How small can Kr¹¹⁺ be?

Kr¹¹⁺ (manganese-like krypton) has 25 electrons and a fixed nucleus, with H = Σᵢ(−½∇ᵢ² − 36/rᵢ) + W (continuum, nonrelativistic, atomic units), where W sums 1/rᵢⱼ over 300 pairs. What do bounds on energies prove about ⟨Σrᵢ⟩, ⟨Σrᵢ²⟩ and ⟨Σ1/rᵢ²⟩ in an exact ground state, of energy E?

Bounds are rounded outwards (lower ones down, upper ones up), as are the two percentages that pin ⟨Σ1/rᵢ²⟩. The gap and percentages come from the printed numbers.

The Hartree–Fock determinant [Ar] 3d⁷ ⁴F gives E ≤ −2704.3. So for an observable A and any number t, a lower bound L on H + tA gives, in the ground state, t⟨A⟩ ≥ L − E ≥ L + 2704.3. Smearing the 25 electrons to Gaussians of width s lowers their repulsion, and their difference from a screening charge (charges q shaped like exp(−r²/a²)) has a positive Coulomb energy. Dropping that square gives Onsager's inequality W ≥ Σᵢu(rᵢ) − D, with u(r) = maxₛ[Σq erf(r/√(a² + s²))/r − 1/(√(2π)s)] and D = ΣΣqq′/√(π(a² + a′²)). That leaves independent electrons, whose lowest levels we add up. At t = 0, (q, a) = (1.7, 0.042), (5.7, 0.12), (8.5, 0.32), (9, 0.53) gives D ≤ 861.42 (the unrounded sum of self-energies near 27.5, 108, 90.1, 61.0 and cross terms near 86.0, 50.5, 32.5, 160, 107, 139). At a few radii, with one term for each Gaussian and the smeared electron's self-energy last, adding the terms as rounded:

r | best s | u(r) | screened charge 36 − ru
0.02 | 0.029 | 36 + 52 + 30 + 19 − 14 = 123 | 33.5
0.05 | 0.037 | 27.0 + 48.6 + 29.5 + 19.1 − 10.8 = 113.4 | 30.3
0.1 | 0.053 | 16.4 + 41.0 + 28.7 + 18.8 − 7.5 = 97.4 | 26.3
0.2 | 0.088 | 8.5 + 26.9 + 25.8 + 18.1 − 4.5 = 74.8 | 21.0
0.5 | 0.19 | 3.40 + 11.38 + 16.02 + 14.24 − 2.10 = 42.94 | 14.5
1 | 0.41 | 1.70 + 5.69 + 8.44 + 8.69 − 0.97 = 23.55 | 12.5

Lower bounds on the filled levels of −½∇² − 36/r + u are 1s² −532.25, 2s² −80.44, 2p⁶ −74.61, 3s² −20.28, 3p⁶ −18.09, 3d⁷ −14.07, so E ≥ −1920.63 − 861.42 ≥ −2782.1. That gap, 77.8 or 2.9% of the upper bound's size, gets divided by t, so t can't be small, while a large t distorts the atom.

The virial theorem puts the kinetic energy at T ≤ 2782.1. Hardy's inequality gives ⟨Σ1/rᵢ²⟩ ≤ 8T ≤ 22257. Filling oscillator shells, 2 × 1.5 + 6 × 2.5 + 12 × 3.5 + 5 × 4.5 = 82.5, gives ⟨Σrᵢ²⟩ ≥ 82.5²/2T ≥ 1.22. Filling hydrogenic ones gives ⟨Σ1/rᵢ⟩ ≤ 2√((2/2 + 8/8 + 15/18)T) ≤ 178, so ⟨Σrᵢ⟩ ≥ 25²/178 ≥ 3.51. Adding tA to the one-electron potential, and refitting the screening, gives, around the best t:

A | t | L | ⟨A⟩
Σ1/rᵢ² | −0.02 | −2922.7 | ≤ 10920
Σ1/rᵢ² | −0.05 | −3200.3 | ≤ 9920
Σ1/rᵢ² | −0.1 | −4128.4 | ≤ 14241
Σ1/rᵢ² | 0.03 | −2612.2 | ≥ 3070
Σ1/rᵢ² | 0.07 | −2435.5 | ≥ 3840
Σ1/rᵢ² | 0.15 | −2180.4 | ≥ 3492
Σrᵢ | 50 | −2394.4 | ≥ 6.19
Σrᵢ | 100 | −2055.0 | ≥ 6.49
Σrᵢ | 200 | −1456.9 | ≥ 6.23
Σrᵢ² | 70 | −2557.6 | ≥ 2.09
Σrᵢ² | 150 | −2368.5 | ≥ 2.23
Σrᵢ² | 300 | −2091.6 | ≥ 2.04

With the term 150r², (q, a) = (1.7, 0.041), (4.9, 0.12), (8.9, 0.24), (9.5, 0.34) gives D ≤ 1101.28 and, per electron, the lower bounds 1s² −515.09, 2s² −61.55, 2p⁶ −56.26, 3s² 14.59, 3d¹⁰ 14.89, 3p³ 15.20, so H + tA ≥ −1267.16 − 1101.28 ≥ −2368.5. Hence ⟨Σrᵢ²⟩ ≥ (−2368.5 + 2704.3)/150 ≥ 2.23. Compared with t = 0, this filling has 3 more in 3d, with 3 fewer in 3p.

With the term 100r, (q, a) = (1.6, 0.039), (5.3, 0.11), (8.8, 0.25), (9.3, 0.36) gives D ≤ 1089.77 and, per electron, the lower bounds 1s² −509.77, 2s² −49.99, 2p⁶ −45.73, 3s² 27.70, 3p⁶ 28.50, 3d⁷ 28.90, so H + tA ≥ −965.20 − 1089.77 ≥ −2055.0. Hence ⟨Σrᵢ⟩ ≥ (−2055.0 + 2704.3)/100 ≥ 6.49.

The term −0.05/r² lowers the effective l of s states to √(¼ − 0.1) − ½ = −0.11. Then (q, a) = (1.8, 0.035), (6, 0.12), (8, 0.31), (9.2, 0.53) gives D ≤ 900.26 and, per electron, the lower bounds 1s² −697.85, 2s² −94.56, 2p⁶ −76.90, 3s² −22.72, 3p⁶ −18.39, 3d⁷ −14.00, so H + tA ≥ −2300.00 − 900.26 ≥ −3200.3. Hence ⟨Σ1/rᵢ²⟩ ≤ (−3200.3 + 2704.3)/(−0.05) ≤ 9920.

For comparison, per electron in the determinant's (not canonical) orbitals:

subshell | ⟨1/r²⟩ | ⟨r⟩ | ⟨r²⟩
1s | 2532 | 0.0424 | 0.00241
2s | 256 | 0.187 | 0.0412
2p | 84.5 | 0.161 | 0.0318
3s | 45.8 | 0.520 | 0.308
3p | 14.8 | 0.518 | 0.311
3d | 7.70 | 0.495 | 0.292
sum over all 25 | 6317 | 9.04 | 4.80

So ⟨Σ1/rᵢ²⟩, of which 1s supplies 80%, is pinned between 60% and 158% of the determinant's value. The bound on ⟨Σrᵢ⟩ reaches 72% (from T alone, 39%), and that on ⟨Σrᵢ²⟩, of which 3d supplies 43%, reaches 46% (from T alone, 25%). Neither gets an upper bound, since for t < 0 the energy is unbounded below.